The mixture A₅B₃ in a two-dimensional trap, with Coulomb forces

Five bosons A of mass 3 and three bosons B of mass 1 move in ℝ², each with p²/2m + ½mx² (ħ = ω = 1). A pair at distance r has V = 0.9/r for AA, V = 0.3/r for AB and V = 0.1/r for BB. E is the ground-state energy.

Bounds, including those on the pairs' levels, are rounded outwards (lower ones down, upper ones up). The gap and its percentage come from the printed numbers.

The total mass is 15 + 3 = 18. Post's identity makes H − 1 a sum of pair terms ½wp² + ½kr² + V, with k = mm′/18 and w = (m + m′)²/(18mm′). Bazley's projection certifies their levels.
pair | number | k | w | √(wk) | first order | level ≥
AA | 10 | 1/2 | 2/9 | 0.3333 | 0.3333 + 1.9537 | 1.3930
AB | 15 | 1/6 | 8/27 | 0.2222 | 0.2222 + 0.4605 | 0.5529
BB | 3 | 1/18 | 2/9 | 0.1111 | 0.1111 + 0.1253 | 0.2128
So E ≥ 1 + 10 × 1.3930 + 15 × 0.5529 + 3 × 0.2128 = 23.8619.

The internal kinetic energy of A₅ and B₃ can be reshared, since any normalized mix of pᵢ − P/N, pⱼ − P′/N′ and two species' relative momentum is conjugate to r, with P and P′ their total momenta. A share s from N bosons of total mass M gives like pairs w = 4s/M, and n unlike pairs √w = Σ√(s(N − 1)²/Mn) + √((M + M′)²/18MM′n). A gives 0.85 (was 5/6) to AA and 0.15 (was 1/6) to AB; B gives 0.83 (was 5/6) to AB and 0.17 (was 1/6) to BB (0.51 s to optimize).
pair | w, rounded down | √(wk) | first order | level ≥
AA | 0.85 × 4/15 ≥ 0.22666 | 0.3366 | 0.3366 + 1.9441 | 1.3958
AB | [√(0.15 × 16/225) + √(0.83 × 4/45) + √(2/75)]² ≥ 0.28965 | 0.2197 | 0.2197 + 0.4631 | 0.5509
BB | 0.17 × 4/3 ≥ 0.22666 | 0.1122 | 0.1122 + 0.1247 | 0.2136
Now E ≥ 1 + 10 × 1.3958 + 15 × 0.5509 + 3 × 0.2136 = 23.8623.

From above take exp(−½Σar²), with a = 0.12 for AA, 0.092 for AB and 0.04 for BB. A pair has ⟨r²⟩ = R and ⟨1/r⟩ = √(π/R), where R is its resistance in a network of conductances a. Modes within A have stiffness 5 × 0.12 + 3 × 0.092 = 0.876 and within B have stiffness 5 × 0.092 + 3 × 0.04 = 0.58. Energies are rounded up.
pair | R | (1/2)a(1/m + 1/m′) | (1/2)kR | ⟨V⟩ | all such pairs
AA | 2/0.876 ≈ 2.283 | 0.0400 | 0.5708 | 1.0558 | 16.6660
AB | (4/5)/0.876 + (2/3)/0.58 + 1/1.380 ≈ 2.7873 | 0.0614 | 0.2323 | 0.3185 | 9.1830
BB | 2/0.58 ≈ 3.448 | 0.0400 | 0.0958 | 0.0955 | 0.6939
With the centre of mass, E ≤ 27.5429.

So 23.8623 ≤ E ≤ 27.5429. The gap 3.6806 is 24% of the trial state's Σ|⟨V⟩| = 15.6, and resharing gained little. Gaussians of the unrounded widths overshoot the reshared levels by totals of 2.8044 for AA, 0.7779 for AB and 0.0317 for BB, leaving 0.0666 for the trial state's extra kinetic energy and rounding.

Scaling every V gives:
V for AB | A's share to AB | Post | reshared | upper
0.06/r | 0.2 | 12.484 | 12.487 | 12.873
1.2/r | 0.16 | 49.875 | 49.875 | 64.521